Blume–Capel model on the compressed body-centred tetragonal lattice, with J₁, J₂ and D

The infinite compressed body-centred tetragonal lattice consists of the integer points (x, y, z) with all three coordinates even or all odd, with metric R² = 2x² + 2y² + z². Each site has a spin S = 0 or ±1, and H = Σ J SᵢSⱼ + Σ D Sᵢ², counting each pair once, with couplings labelled by symmetry class.

class | R² | example | pairs per site
1 | 4 | (0,0,0) to (0,0,2) | 1
2 | 5 | (0,0,0) to (1,1,1) | 4

Bound the ground-state energy per site, E₀, for (J₁, J₂, D) = (4, −2, 3), (2, 1, 1), (1, 1, 1) and (5, −1, 1).

With spatial averages Q = ⟨S²⟩ and C = ⟨SᵢSⱼ⟩, the energy per site is E = J₁C₁ + 4J₂C₂ + DQ. An inequality that holds in every state of a small cluster can be averaged over all the cluster's symmetry images. That makes it a linear constraint on these moments in any configuration, periodic or not. Below, a, b, c, … are the values on a cluster's sites, in order, and brackets give the classes of their pairs. Each step adds a constraint that the last optimum violates, and minimizes E again. The steps were picked from a wider search, with the final certificate known.

For (4, −2, 3), E = 3Q + 4C₁ − 8C₂. Term by term, E ≥ −12 at the moments (Q, C₁, C₂) = (0, −1, 1).
On the pair a (0,0,0), b (1,1,1) [in class 2], the integer N = b−a has ⟨N⟩ = 0 and ⟨N²⟩ = 2Q − 2C₂, so N(N−1) ≥ 0 gives L₁ = Q − C₂ ≥ 0. It was −1 at the last optimum; now linear programming gives E ≥ −9 at (1, −1, 1).
On the triangle a (0,0,0), b (1,1,1), c (0,0,2) [ac in class 1; ab, bc in 2], (a−2b+c)(a−2b+c−1) ≥ 0 gives L₂ = 3Q + C₁ − 4C₂ ≥ 0. It was −2; now E ≥ −5 at (1, −1, 1/2).
On the sites of L₂, −ab + ac − bc ≥ −1 in all 3³ states, so L₃ = 1 + C₁ − 2C₂ ≥ 0. It was −1; now E ≥ −3 at (1/3, −1, 0).
On (0,0,0), (0,0,2) [in class 1], a² + b² + 2ab ≥ 0 in all 3² states, so L₄ = Q + C₁ ≥ 0. It was −2/3; now E ≥ −5/2 at (1/2, −1/2, 1/4).
On the sites of L₂, a² + c² − ab + 2ac − bc ≥ 0 in all 3³ states, so L₅ = Q + C₁ − C₂ ≥ 0. It was −1/4; now E ≥ −11/5 at (3/5, −1/5, 2/5).
On the sites of L₂, a² + 2b² + c² − 3ab + 2ac − 3bc ≥ 0 in all 3³ states, so L₆ = 2Q + C₁ − 3C₂ ≥ 0. It was −1/5; now E ≥ −2 at (2/3, −1/3, 1/3).
The certificate is E + 2 = 2L₃ + L₅ + L₆, in which no term is negative. From above, a search of periodic cells suggests S = −1 where z ≡ 0, 1 mod 6; S = +1 for 3, 4; otherwise S = 0 (6-site cell). Per cell SᵢSⱼ sums to −2 over 6 and 8 over 24 pairs, which matches the optimum, so E₀ = −2.
Relative to the ordering energy (a uniformly random configuration’s energy minus this one’s), 2 + 2 = 4, the gap went 250%, 175%, 75%, 25%, 13%, 5.0%, 0, and dropping one constraint reopens it to 25% (L₃), 5.0% (L₅) or 5.0% (L₆). For general couplings the multipliers are (J₁ − 4J₂ − 2D)/3 on L₃, (4J₁ + 8J₂ + D)/3 on L₅ and (D − 2J₁ − 4J₂)/3 on L₆. Varying J₂ alone, the proof holds for −19/8 ≤ J₂ ≤ −5/4. Below −19/8 the structure is beaten by S = −1 everywhere, with moments (1, 1, 1). Above −5/4 it is beaten by S = −1 where x − z ≡ 0 mod 4; otherwise S = +1 (2-site cell), with moments (1, −1, 0).

For (2, 1, 1), E = Q + 2C₁ + 4C₂. With L₁ to L₆, E ≥ −5 at (1, −1, −1).
On the sites of L₂, ab + ac + bc ≥ −1 in all 3³ states, so L₇ = 1 + C₁ + 2C₂ ≥ 0. It was −2; now E ≥ −2 at (0, 0, −1/2).
On the sites of L₂, a² + 2b² + c² + 3ab + 2ac + 3bc ≥ 0 in all 3³ states, so L₈ = 2Q + C₁ + 3C₂ ≥ 0. It was −3/2; now E ≥ −7/5 at (3/5, −3/5, −1/5).
On the sites of L₂, a² + c² + ab + 2ac + bc ≥ 0 in all 3³ states, so L₉ = Q + C₁ + C₂ ≥ 0. It was −1/5; now E ≥ −4/3 at (2/3, −1/3, −1/3).
The certificate is E + 4/3 = (4/3)L₇ + (1/3)L₈ + (1/3)L₉. Take S = −1 where z ≡ 0 mod 3; S = +1 for 2; otherwise S = 0 (3-site cell). Per cell SᵢSⱼ sums to −1 over 3 and −4 over 12 pairs, which matches the optimum, so E₀ = −4/3.
Relative to the ordering energy, 2/3 + 4/3 = 2, the gap went 183%, 33%, 3.3%, 0, and dropping one constraint reopens it to 33% (L₇), 33% (L₈) or 3.3% (L₉). As C₁ = −1/3 + (1/3)L₇ − (2/3)L₈ + (4/3)L₉, any configuration within ε of E₀ has −1/3 − 2ε ≤ C₁ ≤ −1/3 + 4ε.

For (1, 1, 1), E = Q + C₁ + 4C₂. With L₁ to L₉, E ≥ −2 at (1, 1, −1).
The certificate is E + 2 = (1/2)L₇ + (1/2)L₈ + (3/2)(1 + C₂). Take S = −1 where x ≡ 0 mod 2; otherwise S = +1 (2-site cell). Per cell SᵢSⱼ sums to 2 over 2 and −8 over 8 pairs, which matches the optimum, so E₀ = −2.
Relative to the ordering energy, 2/3 + 2 = 8/3, dropping one constraint reopens the gap to 38% (L₈). Dropping just L₇ costs nothing. The simpler choice of S = −1 everywhere has moments (1, 1, 1), so the certificate's nonzero terms are L₇ = 4, L₈ = 6 and 1 + C₂ = 2, and it lies (1/2)·4 + (1/2)·6 + (3/2)·2 = 8 above the lower bound.

For (5, −1, 1), E = Q + 5C₁ − 4C₂. With L₁ to L₉, E ≥ −4 at (1, −1, 0).
The certificate is E + 4 = 2L₃ + L₄ + 2(1 + C₁). Take S = −1 where x − z ≡ 0 mod 4; otherwise S = +1 (2-site cell). Per cell SᵢSⱼ sums to −2 over 2 and 0 over 8 pairs, which matches the optimum, so E₀ = −4.
For general couplings the multipliers are −2J₂ on L₃, D on L₄ and J₁ + 2J₂ − D on (1 + C₁). Varying D alone, the proof holds for 0 ≤ D ≤ 3.

The searches whose results were kept took 0.4 s.